Frustrating spins 1/2 on an 8-site fragment of the face-centred cubic lattice

All 8 sites have spin s = 1/2. H = Σ J Sᵢ·Sⱼ over 15 bonds:
J = 1 on 1–2, 1–3, 1–5, 1–7, 2–8, 4–8, 6–8, 7–8
J = x on 2–4, 2–6, 2–7, 3–5, 3–7, 4–6, 5–7
As x rises from 0, bound the first point x* at which the ground state's total spin changes.

Bounds are rounded outwards (lower ones down, upper ones up), and the intercepts and slopes of the states' lines are rounded up. Percentages come from the printed bounds.

Write H = A + xB. For x ≤ 0, Lieb–Mattis applies to the sublattices {1,8} and {2…7}, of spins 2×1/2 = 1 and 6×1/2 = 3, so S = 2. Let E be the lowest energy with S = 2, and F that of the other 4 sectors. Certified diagonalization (<0.1 s) gives, at x = 0:
S | multiplets | energy ≥ | slope ⟨B⟩ ≤
0 | 14 | −2.351 | 0.546
1 | 28 | −2.689 | 1.163
2 | 20 | −2.957 | 1.685
3 | 7 | −0.781 | 1.667
4 | 1 | 1.999 | 1.751

Split B into solvable pieces, with S(…) summing spins:
  0.5 S(2,4,6)² ≥ 0.5×(1/2)×(3/2) = 0.375; likewise S(3,5,7)²
  S₂·S₇ ≥ −(1/2)×(1/2 + 1) = −0.75
Subtract the squares' s(s+1) terms, 3×0.75 = 2.25. So B ≥ 2×0.375 − 0.75 − 2.25 = −2.25. By Weyl, F ≥ −2.689 − 2.25x while E's state at x = 0 gives E ≤ −2.956 + 1.685x, so x* ≥ 0.267/3.935 ≥ 0.0678.

E and F are concave, so they lie above their chords and below their states' lines ⟨A⟩ + x⟨B⟩. The spin holds while one of E's lines is under F's chords, and has changed once one of F's lines is under E's chords. A coarse scan first finds the spin changed at x = 0.5, so start there.
x = 0.5: E ≥ −2.132 with line −2.924 + 1.585x, and F ≥ −2.742 (S = 0) with line −2.081 − 1.32x.
  −2.956 + 1.685x minus F's chord is −0.267 at 0 and 0.6285 at 0.5, so x* ≥ 0.5×0.267/0.8955 ≥ 0.14.
  −2.081 − 1.32x minus E's chord is 0.876 at 0 and −0.609 at 0.5, so x* ≤ 0.5×0.876/1.485 ≤ 0.30.
x = 0.2: E ≥ −2.622 with line −2.954 + 1.664x, and F ≥ −2.509 (S = 1) with line −2.615 + 0.533x.
  [0, 0.2] is safe: at worst, at 0.2, −2.621 < −2.509.
  −2.954 + 1.664x minus F's chord is −0.1122 at 0.2 and 0.62 at 0.5, so x* ≥ 0.2 + 0.3×0.1122/0.7322 ≥ 0.245.
  −2.081 − 1.32x minus E's chord is 0.277 at 0.2 and −0.609 at 0.5, so x* ≤ 0.2 + 0.3×0.277/0.886 ≤ 0.294.
x = 0.32: E ≥ −2.424 with line −2.948 + 1.643x, and F ≥ −2.518 (S = 0) with line −2.152 − 1.14x.
  −2.954 + 1.664x minus F's chord is −0.1122 at 0.2 and 0.09648 at 0.32, so x* ≥ 0.2 + 0.12×0.1122/0.20868 ≥ 0.264.
  −2.152 − 1.14x minus E's chord is 0.242 at 0.2 and −0.0928 at 0.32, so x* ≤ 0.2 + 0.12×0.242/0.3348 ≤ 0.287.
x = 0.28: E ≥ −2.4891 with line −2.9512 + 1.6507x, and F ≥ −2.4812 (S = 1) with line −2.5258 + 0.1599x.
  [0.2, 0.28] is safe: at worst, at 0.28, −2.489 < −2.482.
  −2.9512 + 1.6507x minus F's chord is −0.007804 at 0.28 and 0.095024 at 0.32, so x* ≥ 0.28 + 0.04×0.007804/0.102828 ≥ 0.2830.
  −2.5258 + 0.1599x minus E's chord is 0.008072 at 0.28 and −0.050632 at 0.32, so x* ≤ 0.28 + 0.04×0.008072/0.058704 ≤ 0.2856.
x = 0.287: E ≥ −2.4775 with line −2.9508 + 1.6494x, and F ≥ −2.4811 (S = 0) with line −2.1698 − 1.0841x.
  −2.9512 + 1.6507x minus F's chord is −0.007804 at 0.28 and 0.0036509 at 0.287, so x* ≥ 0.28 + 0.007×0.007804/0.0114549 ≥ 0.2847.
  −2.5258 + 0.1599x minus E's chord is 0.008072 at 0.28 and −0.0024087 at 0.287, so x* ≤ 0.28 + 0.007×0.008072/0.0104807 ≤ 0.2854.

So 0.2847 ≤ x* ≤ 0.2854. The width is 0.25% of the lower end, and Weyl's bound reached 24% of that end. To first order in x, S = 1 would cross at (−2.689 + 2.957)/(1.685 − 1.163) ≈ 0.513. Classical spins start to cant near 0.293. Further diagonalization finds a ground state with S = 1 at x = 0.286; S = 0 at x = 0.5, 1, 1.5 and 2; S = 0 or 1 (tied to rounding) at x = 3, 5 and 10.